The ground-state spin of Mn₁₃ as a 13-site fragment of the triangular lattice

Sites 1, 2, 4, 5, 9, 10, 12, 13 are Mn³⁺ (s = 2); sites 3, 6, 7, 8, 11 are Mn⁴⁺ (s = 3/2). H = Σ J Sᵢ·Sⱼ over 22 bonds (model values, cm⁻¹):
J = 60 on 1–3, 2–3, 3–4, 3–5, 4–6, 4–7, 5–7, 5–8, 6–9, 7–9, 7–10, 8–10, 9–11, 10–11, 11–12, 11–13
J = −10 on 6–7, 7–8
J = 4 on 1–2, 4–5, 9–10, 12–13
Without diagonalizing, which total spin from 1/2 to 47/2 has the least energy E(S)? M is the total Sᶻ.

Bounds, including those in the coupled state's steps, are rounded outwards (lower ones down, upper ones up). Differences and the percentage come from the printed bounds.

Lieb–Mattis fails on the loop 1–2–3–1, with its 3 antiferromagnetic bonds. A best collinear state turns 3, 6, 7, 8, 11 down and frustrates 1–2, 4–5, 9–10, 12–13, for an energy −2989 + 2×64 = −2861 and |M| = 17/2.

S(A) sums the spins on the sites A, and a ⊗ b → c gives the sizes of two spins and of their sum. In a coupled state Sᵢ acts as gᵢS(A) (projection theorem), with g = 1 at first. Joining A to B adds the energy K times the product S(A)·S(B), where K = Σ J gᵢgⱼ over the bonds between them:
  Align S(1,2) to 4: g = 1/2, inner bonds 4×4 = 16.
  Align S(6,7) to 3: g = 1/2, inner bonds −10×2.25 = −22.5.
  Align S(9,10,12,13) to 8: g = 1/4, inner bonds 2×4×4 = 32.
  S(9,10,12,13) with S₁₁, 8 ⊗ 3/2 → 13/2: product (48.75 − 72 − 3.75)/2 = −13.5, K = 4×60×(1/4) = 60, energy −810; g scales by (72 − 13.5)/48.75 = 6/5 and −1/5.
  S₅ with S(9…13), 2 ⊗ 13/2 → 17/2: product (80.75 − 6 − 48.75)/2 = 13, K = 0, energy 0; g scales by (6 + 13)/80.75 = 4/17 and 13/17.
  S(5,9…13) with S₈, 17/2 ⊗ 3/2 → 7: product (56 − 80.75 − 3.75)/2 = −14.25, K = 60×(4/17) + 60×(39/170) = 474/17, energy −13509/34; g scales by (80.75 − 14.25)/56 = 19/16 and −3/16.
  S₄ with S(5,8…13), 2 ⊗ 7 → 9: product (90 − 6 − 56)/2 = 14, K = 4×(19/68) = 19/17, energy 266/17; g scales by (6 + 14)/90 = 2/9 and 7/9.
  S(4,5,8…13) with S(6,7), 9 ⊗ 3 → 6: product (42 − 90 − 12)/2 = −30, K = 2×60×(2/9)×(1/2) + 60×(133/612)×(1/2) − 10×(−7/48)×(1/2) + 3×60×(1729/8160)×(1/2) = 8089/204, energy −40445/34; g scales by (90 − 30)/42 = 10/7 and −3/7.
  S(1,2) with S(4…13), 4 ⊗ 6 → 10: product (110 − 20 − 42)/2 = 24, K = 0, energy 0; g scales by (20 + 24)/110 = 2/5 and 3/5.
  S(1,2,4…13) with S₃, 10 ⊗ 3/2 → 17/2: product (80.75 − 110 − 3.75)/2 = −16.5, K = 2×60×(1/5) + 60×(4/21) + 60×(19/102) = 5546/119, energy < −768.98.
So min E ≤ 16 − 22.5 + 32 − 810 − 13509/34 + 266/17 − 40445/34 − 768.98 < −3124.7, with S = 17/2. A matrix-product state certifies E(17/2) ≤ −3229.6. Any sector with a lower bound above that is out.

Split H − 152M into solvable pieces, whose minima add up to a lower bound. M′ is a piece's own M:
  6 S₄·S₆ − 10M′ is least at 2 ⊗ 3/2 → 3/2: 6×(−3) − 10×(3/2) = −33; likewise S₅·S₈, S₆·S₉ and S₈·S₁₀
  −10 S₆·S₇ is least at 3/2 ⊗ 3/2 → 3: 10×(−2.25) = −22.5; likewise S₇·S₈
  37 S₃·S(1,2) − 128M′ is least at 3/2 ⊗ 4 → 5/2: 37×(−7.5) − 128×(5/2) = −597.5; likewise S₁₁·S(12,13)
  18 S₃·S(4,5) is least at 3/2 ⊗ 4 → 5/2: 18×(−7.5) = −135; likewise S₁₁·S(9,10)
  19 S₃·S(1,4,5) is least at 3/2 ⊗ 6 → 9/2: 19×(−10.5) = −199.5; likewise S₃·S(2,4,5), S₁₁·S(9,10,12) and S₁₁·S(9,10,13)
  16 S₆·S(4,9) − 56M′ is least at 3/2 ⊗ 4 → 5/2: 16×(−7.5) − 56×(5/2) = −260; likewise S₈·S(5,10)
  22 S₇·S(4,5,9,10) is least at 3/2 ⊗ 8 → 13/2: 22×(−13.5) = −297
  2 S(1,2,3)² − 14M′ is least at spin 5/2: 2×8.75 − 14×(5/2) = −17.5; likewise S(11,12,13)²
  2 S(3,4,5)² − 10M′ is least at spin 3/2: 2×3.75 − 10×(3/2) = −7.5; likewise S(9,10,11)²
  38 S(4,9)·S(6,7) − 76M′ is least at 4 ⊗ 3 → 1: 38×(−15) − 76×1 = −646; likewise S(5,10)·S(7,8)
Bonds in several pieces get their full J: 37 + 19 + 4 = 60 on 1–3; 2×19 + 18 + 4 = 60 on 3–4; 38 + 16 + 6 = 60 on 4–6; 38 + 22 = 60 on 4–7 (and bonds equivalent by symmetry). The pieces' fields total 128 + 14 = 142 on 1, 2, 12, 13; 128 + 14 + 10 = 152 on 3, 11; 76 + 56 + 2×10 = 152 on 4, 5, 6, 8, 9, 10; 2×76 = 152 on 7. The field missing on single spins costs at most 4×10×2 = 80. Subtract the squares' s(s+1) terms, 126. The sum is −4×33 − 2×22.5 − 2×597.5 − 2×135 − 4×199.5 − 2×260 − 297 − 2×17.5 − 2×7.5 − 2×646 − 80 − 126 = −4805, so at M = S, E(S) ≥ −4805 + 152S. That reaches −3229.6 at S ≈ 10.36, and excludes S ≥ 21/2.

A moment bound minimizes ⟨H⟩ requiring only ⟨O†O⟩ ≥ 0 for spin polynomials O of a given degree (at degree 3, scalars and vectors on connected sites), and that S² acts as S(S+1) in the moments used. Optimality adds two facts about a sector's lowest state: ⟨[H, Sᵢ·Sⱼ×Sₖ]⟩ = 0, and ⟨[O, [H, O]]⟩ ≥ 0 for O = Σ c Sᵢ·Sⱼ. Certified bounds on E(S) (costs are for S = 17/2), with a dash where one wasn't run:
S | multiplets | degree 1 (21 moments, <0.1 s) ≥ | degree 2 (528, 0.6 s) ≥ | + optimality (528, 1 s) ≥ | + degree 3 (2240, 8 s) ≥ | trial ≤
1/2 | 1,386,496 | −3974.5 | −2903.3 | – | – | –
3/2 | 2,607,252 | −4054.1 | −2959.4 | – | – | –
5/2 | 3,528,088 | −4125.6 | −3007.1 | – | – | –
7/2 | 4,069,894 | −4192.7 | −3050.4 | – | – | –
9/2 | 4,218,560 | −4256.4 | −3090.8 | – | – | –
11/2 | 4,019,940 | −4317.0 | −3129.2 | – | – | –
13/2 | 3,562,720 | −4375.1 | −3166.1 | – | – | –
15/2 | 2,955,000 | −4430.9 | −3201.5 | −3200.3 | −3194.1 | −3192.3
17/2 | 2,301,240 | −4484.7 | −3235.2 | −3234.2 | −3230.1 | −3229.6
19/2 | 1,684,960 | −4521.7 | −3089.4 | −3086.6 | −3074.2 | −3071.9
21/2 | 1,159,960 | −4359.9 | −2910.0 | – | – | –
The spins not listed are already excluded.

Degree 1 removes none; degree 2 removes S = 1/2 to 15/2 and 19/2. E(17/2) is enclosed to 0.5 cm⁻¹ (0.015% of 3229.6). So the ground state has S = 17/2, as the collinear state suggests. The lowest level of another spin lies between −3194.1 + 3229.6 = 35.5 and −3192.3 + 3230.1 = 37.8 cm⁻¹ higher.

Uncertified mean ⟨Sᶻᵢ⟩ at M = S = 17/2 in the last relaxation (trial state in brackets): 1.93 (1.93) on {1,2,12,13}, −1.27 (−1.27) on {3,11}, 1.75 (1.75) on {4,5,9,10}, −1.21 (−1.21) on {6,8}, −1.24 (−1.24) on {7}. Over all sites they add up to M, apart from rounding.